Forces and potentials from energy bounds for ¹A₁g, ³Eu and ¹Eu in Li₄¹⁰⁺ (square, R = 0.8 bohr)

Two electrons move in the continuum around fixed nuclei: Li(1), Li(2), Li(3) and Li(4) go round a square of side R, where R = 0.8. In atomic units Ĥ = h₁ + h₂ + 1/r₁₂, with h = −∇²/2 − 3/r_Li(1) − 3/r_Li(2) − 3/r_Li(3) − 3/r_Li(4). Energies omit the nuclear repulsion, 4·9/0.8 + 2·9/1.1314 ≈ 60.91. The point group is D4h, with Li(1) at (0.57, 0, 0), Li(2) at (0, 0.57, 0), Li(3) at (−0.57, 0, 0) and Li(4) at (0, −0.57, 0). In each of the sectors ¹A₁g (totally symmetric), ³Eu (transforming like x) and ¹Eu, the levels are E₀ ≤ E₁ ≤ …, with each multiplet counted once. What does an enclosure of E₀ prove about the exact state?

Bounds are rounded outwards (lower ones and ρ down, upper ones up), and the factor 2λ + 2c − s is rounded up. Relative widths come from the printed numbers.

Certified lower bounds on the levels of h include −16.914 (1a₁g), −13.524 (1eu), −10.362 (1b₁g), −8.083 (2a₁g) and −6.317 (2eu). Their sums bound the levels of Ĥ, as the repulsion is positive. Bazley's projection, 1/r₁₂ ≥ (Q r₁₂ Q)⁻¹ with Q spanned by the pairs of 23 orbitals, restores part of it:

sector | some low configurations without repulsion | Bazley's E₀ ≥ | Bazley's E₁ ≥
¹A₁g | (1a₁g)² −33.828, (1eu)² −27.048, 1a₁g 2a₁g −24.997 | −32.294 | −25.576
³Eu | 1a₁g 1eu −30.438, 1eu 1b₁g −23.886, 1a₁g 2eu −23.231 | −29.354 | −22.923
¹Eu | 1a₁g 1eu −30.438, 1eu 1b₁g −23.886, 1a₁g 2eu −23.231 | −28.757 | −22.914

A normalized ψ of K correlated Gaussians has λ = ⟨Ĥ⟩ and r = (Ĥ − λ)ψ. Even with half its kinetic energy, h is certified to stay above −22. So with T the electrons' kinetic energy and any s > 0, Ĥ + c ≥ (T + s)/2 for c = 44 + s/2. Given ρ ≤ E₁ and μ ≥ ⟨r|(Ĥ + c)⁻¹|r⟩, the weighted Temple inequality bounds λ − E₀ by ε = μ(ρ + c)/(ρ − λ). Where Bazley's bound on E₀ is closer, ε is the distance to that. The part χ of ψ orthogonal to the exact state lies above ρ and has ⟨χ|Ĥ − E₀|χ⟩ ≤ ε, so ‖χ‖² ≤ b = ε/(ρ − λ) and ⟨χ|T|χ⟩ ≤ τ = 2ε + (2λ + 2c − s)b. By hydrogen's inequality ⟨χ|1/r|χ⟩ ≤ ‖χ‖‖∇χ‖, its 1/r₁₂ is at most √(bτ), and its Σ1/r over both electrons twice that. For an operator A ≥ 0, √⟨A⟩ obeys the triangle inequality, so the exact mean lies between the two values (√⟨ψ|A|ψ⟩ ± √⟨χ|A|χ⟩)², once the larger is divided by 1 − b. Each step is rounded outwards, with μ covering the rounding of λ, and each ± has one more unit in its last digit for the rounding of the root before it. Each Σ1/r is averaged over equivalent centres.

¹A₁g has ρ = −25.576, s = 10 and c = 49. Some smaller bases give:

K | λ | μ | ε | b | τ | √(T in ψ) ± √τ | exact T
16 | −32.2267 | 0.00685 | 0.0242 | 0.00364 | 0.135 | 2.970 ± 0.369 | [6.7, 11.2]
32 | −32.22919 | 0.000728 | 0.00257 | 0.000387 | 0.0143 | 2.971 ± 0.121 | [8.1, 9.6]
64 | −32.229434 | 6.73×10⁻⁵ | 0.000237 | 3.57×10⁻⁵ | 0.00132 | 2.9708 ± 0.0365 | [8.61, 9.05]

At K = 128 (51 s), λ = −32.2294561 and μ = 6.28×10⁻⁶. Rounding up, ε = 0.0000222, b = 0.0000222/6.6534561 = 3.34×10⁻⁶, τ = 2·0.0000222 + 23.55·3.34×10⁻⁶ = 0.000124 and √(bτ) = 2.04×10⁻⁵.

A | mean in ψ | its root ± √(bound in χ) | exact mean | relative width
T | 8.82553 | 2.9708 ± 0.0113 | [8.75, 8.90] | 1.7%
1/r₁₂ | 1.519428 | 1.23265 ± 0.00453 | [1.508, 1.531] | 1.5%
Σ1/r_Li(1) | 3.547868 | 1.88358 ± 0.00640 | [3.523, 3.573] | 1.4%

³Eu has ρ = −22.923, s = 10 and c = 49. Some smaller bases give:

K | λ | μ | ε | b | τ | √(T in ψ) ± √τ | exact T
32 | −29.3387 | 0.00305 | 0.0124 | 0.00194 | 0.0818 | 3.439 ± 0.288 | [9.9, 14.0]
64 | −29.33989 | 0.000323 | 0.00132 | 0.000206 | 0.00869 | 3.4390 ± 0.0934 | [11.1, 12.5]
128 | −29.340006 | 4.10×10⁻⁵ | 0.000167 | 2.61×10⁻⁵ | 0.00110 | 3.4390 ± 0.0333 | [11.59, 12.06]

At K = 256 (88 s), λ = −29.3400199 and μ = 6.17×10⁻⁶. Rounding up, ε = 0.0000251, b = 0.0000251/6.4170199 = 3.92×10⁻⁶, τ = 2·0.0000251 + 29.32·3.92×10⁻⁶ = 0.000166 and √(bτ) = 2.56×10⁻⁵.

A | mean in ψ | its root ± √(bound in χ) | exact mean | relative width
T | 11.82701 | 3.4390 ± 0.0130 | [11.73, 11.92] | 1.6%
1/r₁₂ | 1.080481 | 1.03946 ± 0.00507 | [1.069, 1.092] | 2.1%
Σ1/r_Li(1) | 3.520626 | 1.87633 ± 0.00717 | [3.493, 3.548] | 1.6%

¹Eu has ρ = −22.914, s = 10 and c = 49. Some smaller bases give:

K | λ | μ | ε | b | τ | √(T in ψ) ± √τ | exact T
32 | −28.6414 | 0.00405 | 0.0185 | 0.00324 | 0.137 | 3.385 ± 0.372 | [9.0, 14.2]
64 | −28.64296 | 0.000548 | 0.00250 | 0.000437 | 0.0185 | 3.385 ± 0.138 | [10.5, 12.5]
128 | −28.643140 | 6.41×10⁻⁵ | 0.000292 | 5.10×10⁻⁵ | 0.00216 | 3.3850 ± 0.0466 | [11.14, 11.78]

At K = 256 (86 s), λ = −28.6431610 and μ = 7.79×10⁻⁶. Rounding up, ε = 0.0000355, b = 0.0000355/5.7291610 = 6.20×10⁻⁶, τ = 2·0.0000355 + 30.72·6.20×10⁻⁶ = 0.000262 and √(bτ) = 4.04×10⁻⁵.

A | mean in ψ | its root ± √(bound in χ) | exact mean | relative width
T | 11.45821 | 3.3850 ± 0.0163 | [11.34, 11.57] | 2.0%
1/r₁₂ | 1.695348 | 1.30206 ± 0.00637 | [1.678, 1.712] | 2.0%
Σ1/r_Li(1) | 3.483060 | 1.86630 ± 0.00900 | [3.449, 3.517] | 2.0%

The total energy E is E₀ ∈ [λ − ε, λ] plus the centres' own [60.9099, 60.9100]. The virial theorem gives the force on a uniform stretch, −R dE/dR = E + ⟨T⟩:

state | E | E + ⟨T⟩ | dE/dR | the frame tends to
¹A₁g | [28.6804, 28.6806] | [37.4304, 37.5806] | [−46.98, −46.78] | expand
³Eu | [31.5698, 31.5700] | [43.2998, 43.4900] | [−54.37, −54.12] | expand
¹Eu | [32.2667, 32.2669] | [43.6067, 43.8369] | [−54.80, −54.50] | expand

The exact means are ordered (with chains of overlapping ones in braces) as follows.
T: ¹A₁g < ¹Eu < ³Eu
1/r₁₂: ³Eu < ¹A₁g < ¹Eu
Σ1/r_Li(1): {¹Eu, ³Eu, ¹A₁g}, where ¹Eu lies below ¹A₁g